The saturation field of the Hubbard model on the zigzag ladder

Spin-½ electrons move on an infinite one-dimensional lattice. The bonds are of two types:
  α (first neighbours): j–(j+1)
  β (second neighbours): j–(j+2)
Each site has four bonds.

  H = −Σ_bonds t T_ij + Σ_sites U d_i,

with T_ij = Σ_σ (c†_iσ c_jσ + h.c.), n_i = n_i↑ + n_i↓ and d_i = n_i↑ n_i↓. Here t = 1 and U = 16. There is n = 1 electron per site. A field adds −ω times the total Sᶻ. What is the least ω = ω_c at which the state with all spins up is a ground state?

Bounds are rounded outwards (lower ones down, upper ones up), and Lanczos's values of Δ up. Percentages come from the printed bounds.

A lower bound on ω_c. The polarized state cannot hop, and is an eigenstate of H with energy 0 per site. If one flipped spin changes H by Δ, a dilute gas of them wins for ω < −Δ. Apply S⁻_i, summed over the cells R with phase exp(ikR) at k = π. Lanczos's recursion from this state has the diagonal elements 0, 16, 16, 16, 16 and squared couplings 8, 4, 4, 4. Two vectors give Δ = 8 − √(64 + 8) ≤ −0.4852, and further ones −0.4923, −0.4924 and −0.4924.
A larger basis has every configuration, up to translation, that H reaches in a few steps from a flip within one site. With 49 of them, the lowest Δ is about 0.000 at k = 0, −0.158 at π/6, −0.501 at π/3, −0.755 at π/2, −0.789 at 7π/12, −0.758 at 2π/3, −0.591 at 5π/6 and −0.492 at π. At k = 7π/12, the best of 13 values scanned, the proved bounds are:
steps | configurations | ω_c is at least
1 | 5 | 0.7647
2 | 9 | 0.7879
3 | 13 | 0.7885
Going on to 49 configurations adds nothing at this precision.
The flip can also fall apart. A hole at k = 7π/12 changes H by at most −2.2496, and a distant down electron at k = 0 by at most 12.0000, which together prove nothing.

An upper bound. Spread the terms of one cell of H − ωSᶻ − μ Σ n_i over equivalent places in a cluster operator h, or in several (I, II, …). The whole is then a positive sum of symmetric copies of these, so if all spins up is lowest in each, it is an exact ground state. The table has the least ω for which this was proved, with each type of term's total shared equally and with the shares optimized. In equal sharing, each of several clusters counts once for every symmetric copy that it has per cell.
row | sites | bonds | equal weights | optimized | excess over 0.7885 | seconds
(a) | 0 1; 0 2 | 1α; 1β | 3.314 | 3.314 | 320% | <0.1
(b) | 0 1 2 | 2α 1β | 2.278 | 1.504 | 91% | 0.1
(c) | 0 1 2 3 | 3α 2β | 1.429 | 1.280 | 62% | 0.1
(d) | 0 1 2 3 4 | 4α 3β | 1.368 | 0.971 | 23% | 0.3
(e) | 0 1 2 3 4 5 | 5α 4β | 1.249 | 0.880 | 12% | 1
(f) | 0 1 2 3 4 5 6 | 6α 5β | 1.175 | 0.835 | 5.9% | 4

Row (a), with sites numbered from 1 as listed, has bonds α 12 in I and β 12 in II. At ω = 3.32 and μ = 5, take
  h on I = −T_12 + 8(d_1 + d_2)/2 − 2.5(n_1 + n_2)/2 − 1.66(Sᶻ_1 + Sᶻ_2)/2.
  h on II = −T_12 + 8(d_1 + d_2)/2 − 2.5(n_1 + n_2)/2 − 1.66(Sᶻ_1 + Sᶻ_2)/2.
All spins up has −3.33 and −3.33. With Sᶻ lower by ½, 1, 3/2, … the lowest levels exceed that by about 0.67, 0.002, 1.50, 1.66 on I; 0.67, 0.002, 1.50, 1.66 on II. So ω_c ≤ 3.32. The table's 3.314 has a separate certificate, not shown, with less rounded coefficients.

Row (b) has bonds α 12 23, β 13. At ω = 1.51 and μ = 8.129, take
  h = −(T_12 + T_23)/2 − T_13 + 16.059(d_1 + d_3)/2 − 0.059 d_2 − 8.189(n_1 + n_3)/2 + 0.06 n_2 − 1.202(Sᶻ_1 + Sᶻ_3)/2 − 0.308 Sᶻ_2.
All spins up has −8.884. The levels exceed that by about 0.0004, 0.002, 0.03, 0.32, 1.19, 1.51. So ω_c ≤ 1.51. The table's 1.504 has a separate certificate.

Row (d) has bonds α 12 23 34 45, β 13 24 35. At ω = 0.98 and μ = 6, take
  h = −0.253(T_12 + T_45)/2 − 0.747(T_23 + T_34)/2 − 0.828(T_13 + T_35)/2 − 0.172 T_24 + 1.639(d_1 + d_5)/2 + 3.809(d_2 + d_4)/2 + 10.552 d_3 − 0.22(n_1 + n_5)/2 − 1.014(n_2 + n_4)/2 − 4.766 n_3 − 0.301(Sᶻ_1 + Sᶻ_5)/2 − 0.293(Sᶻ_2 + Sᶻ_4)/2 − 0.386 Sᶻ_3.
All spins up has −6.49. The levels exceed that by about 0.11, 0.002, 0.03, 0.07, 0.14, 0.17, 0.30, 0.35, 0.93, 0.98. So ω_c ≤ 0.98. The table's 0.971 has a separate certificate.

Row (e) has bonds α 12 23 34 45 56, β 13 24 35 46. At ω = 0.88 and μ = 7.031, take
  h = −0.112(T_12 + T_56)/2 − 0.49(T_23 + T_45)/2 − 0.398 T_34 − 0.43(T_13 + T_46)/2 − 0.57(T_24 + T_35)/2 + 0.243(d_1 + d_6)/2 + 2.769(d_2 + d_5)/2 + 12.988(d_3 + d_4)/2 + 0.007(n_1 + n_6)/2 − 1.061(n_2 + n_5)/2 − 5.977(n_3 + n_4)/2 − 0.136(Sᶻ_1 + Sᶻ_6)/2 − 0.257(Sᶻ_2 + Sᶻ_5)/2 − 0.487(Sᶻ_3 + Sᶻ_4)/2.
All spins up has −7.471. The levels exceed that by about 0.007, 0.00005, 0.003, 0.02, 0.04, 0.08, 0.12, 0.16, 0.38, 0.44, 0.82, 0.88. So ω_c ≤ 0.88.

Row (f) is best, and equal weights reach only 1.175. Result: 0.7885 ≤ ω_c ≤ 0.835. So no larger complex can lie more than 0.0465 per flip below the best of the trial states. The upper bound comes from row (f), by a separate certificate that is not shown.